Testing a trial state with one node for a quadratic-plus-quartic potential on the line

(a) A particle on the line has H = −d²/dx² + V with V = x⁴ + x² (ħ²/2m = 1). E₀ < E₁ < … are its levels among even states. By symmetry all formulas are written for x > 0. The state ψ = (x² − 2/3)φ with φ = e^(−x²) has as many nodes as the eigenfunction of E₁, and mean energy C. Prove or refute the claim E₁ ≤ C.
(b) A particle on the line has H = −d²/dx² + V with V = x⁴ + x² (ħ²/2m = 1). E₀ < E₁ < … are its levels among odd states. Writing ψ = xf(|x|) makes f a radial function in 3 dimensions, with ∇²f = f″ + 2f′/x and weight x². Below, x stands for |x|. The state f = (x² − 4/3)φ with φ = e^(−x²) has as many nodes as the eigenfunction of E₁, and mean energy C. Prove or refute the claim E₁ ≤ C.

Bounds are rounded outwards (lower ones down, upper ones up), and C is rounded towards E₁. Gaps and percentages come from the rounded numbers as printed.

(a) The variational principle covers the trial state only if it is orthogonal to the exact lowest state. Here ψ′/φ = 10x/3 − 2x³. Averaging over the normalized φ², ⟨xⁿ⁺²⟩/⟨xⁿ⟩ = (n + 1)/4, so ⟨x²⟩ = 1/4, ⟨x⁴⟩ = 3/16, ⟨x⁶⟩ = 15/64 and ⟨x⁸⟩ = 105/256. Then
  norm = ⟨x⁴ − 4x²/3 + 4/9⟩ = 3/16 − 1/3 + 4/9 = 43/144
  kinetic = ⟨4x⁶ − 40x⁴/3 + 100x²/9⟩ = 15/16 − 5/2 + 25/9 = 175/144
  potential = ⟨x⁸ − x⁶/3 − 8x⁴/9 + 4x²/9⟩ = 105/256 − 5/64 − 1/6 + 1/9 = 637/2304
so C = (175/144 + 637/2304)/(43/144) = 3437/688 < 5.00.

The harmonic potential V₀ = 4x² has levels eₙ = 2(4n + 1). Since
  V − V₀ + 9/4 = x⁴ − 3x² + 9/4 = (x² − 3/2)² ≥ 0
min–max gives E₁ ≥ 10 − 9/4 = 31/4. That exceeds C, so the claim is false.

A second Ritz value is always an upper bound. Take φ = e^(−x²) and the orthogonal χ = (x² − 1/4)φ. Matrix elements are taken as (g, Hh) = ∫(g′h′ + Vgh). Averaging over the normalized φ², ⟨xⁿ⁺²⟩/⟨xⁿ⟩ = (n + 1)/4, so ⟨x²⟩ = 1/4, ⟨x⁴⟩ = 3/16, ⟨x⁶⟩ = 15/64 and ⟨x⁸⟩ = 105/256. Then
  (φ, Hφ) = ⟨x⁴ + 5x²⟩ = 3/16 + 5/4 = 23/16
  (φ, Hχ) = ⟨x⁶ + 19x⁴/4 − 21x²/4⟩ = 15/64 + 57/64 − 21/16 = −3/16
  (χ, Hχ) = ⟨x⁸ + 9x⁶/2 − 167x⁴/16 + 101x²/16⟩ = 105/256 + 135/128 − 501/256 + 101/64 = 139/128
  ‖χ‖² = ⟨x⁴ − x²/2 + 1/16⟩ = 3/16 − 1/8 + 1/16 = 1/8
The Ritz values solve (E − 23/16)(E − 139/16) = 9/32, so E₀ ≤ 81/16 − √((29/8)² + 9/32) = 81/16 − √859/8 < 1.40 and E₁ ≤ 81/16 + √((29/8)² + 9/32) = 81/16 + √859/8 < 8.73.

So 7.75 ≤ E₁ ≤ 8.73, a gap of 13% of the spacing E₁ − E₀ (7.26). Numerically (uncertified) E₁ ≈ 8.655. On the same scale the lower bound misses it by 12%, and the upper by 1.0%.

(b) Here f′/φ = 14x/3 − 2x³. Averaging over the normalized φ², ⟨xⁿ⁺²⟩/⟨xⁿ⟩ = (n + 3)/4, so ⟨x²⟩ = 3/4, ⟨x⁴⟩ = 15/16, ⟨x⁶⟩ = 105/64 and ⟨x⁸⟩ = 945/256. Then
  norm = ⟨x⁴ − 8x²/3 + 16/9⟩ = 15/16 − 2 + 16/9 = 103/144
  kinetic = ⟨4x⁶ − 56x⁴/3 + 196x²/9⟩ = 105/16 − 35/2 + 49/3 = 259/48
  potential = ⟨x⁸ − 5x⁶/3 − 8x⁴/9 + 16x²/9⟩ = 945/256 − 175/64 − 5/6 + 4/3 = 373/256
so C = (259/48 + 373/256)/(103/144) = 15789/1648 < 9.59.

The harmonic potential V₀ = 4x² has levels eₙ = 2(4n + 3). Since
  V − V₀ + 9/4 = x⁴ − 3x² + 9/4 = (x² − 3/2)² ≥ 0
min–max gives E₁ ≥ 14 − 9/4 = 47/4. That exceeds C, so the claim is false.

Take φ = e^(−7x²/6) and the orthogonal χ = (x² − 9/14)φ. Averaging over the normalized φ², ⟨xⁿ⁺²⟩/⟨xⁿ⟩ = 3(n + 3)/14, so ⟨x²⟩ = 9/14, ⟨x⁴⟩ = 135/196, ⟨x⁶⟩ = 405/392 and ⟨x⁸⟩ = 10935/5488. Then
  (φ, Hφ) = ⟨x⁴ + 58x²/9⟩ = 135/196 + 29/7 = 947/196
  (φ, Hχ) = ⟨x⁶ + 731x⁴/126 − 185x²/21⟩ = 405/392 + 10965/2744 − 555/98 = −435/686
  (χ, Hχ) = ⟨x⁸ + 325x⁶/63 − 10117x⁴/588 + 1241x²/98⟩ = 10935/5488 + 14625/2744 − 455265/38416 + 11169/1372 = 69381/19208
  ‖χ‖² = ⟨x⁴ − 9x²/7 + 81/196⟩ = 135/196 − 81/98 + 81/196 = 27/98
The Ritz values solve (E − 947/196)(E − 7709/588) = 21025/14406, so E₀ ≤ 5275/588 − √((1217/294)² + 21025/14406) < 4.66 and E₁ ≤ 5275/588 + √((1217/294)² + 21025/14406) < 13.29.

So 11.75 ≤ E₁ ≤ 13.29, a gap of 18% of the spacing E₁ − E₀ (8.51). Numerically (uncertified) E₁ ≈ 13.157. On the same scale the lower bound misses it by 17%, and the upper by 1.6%.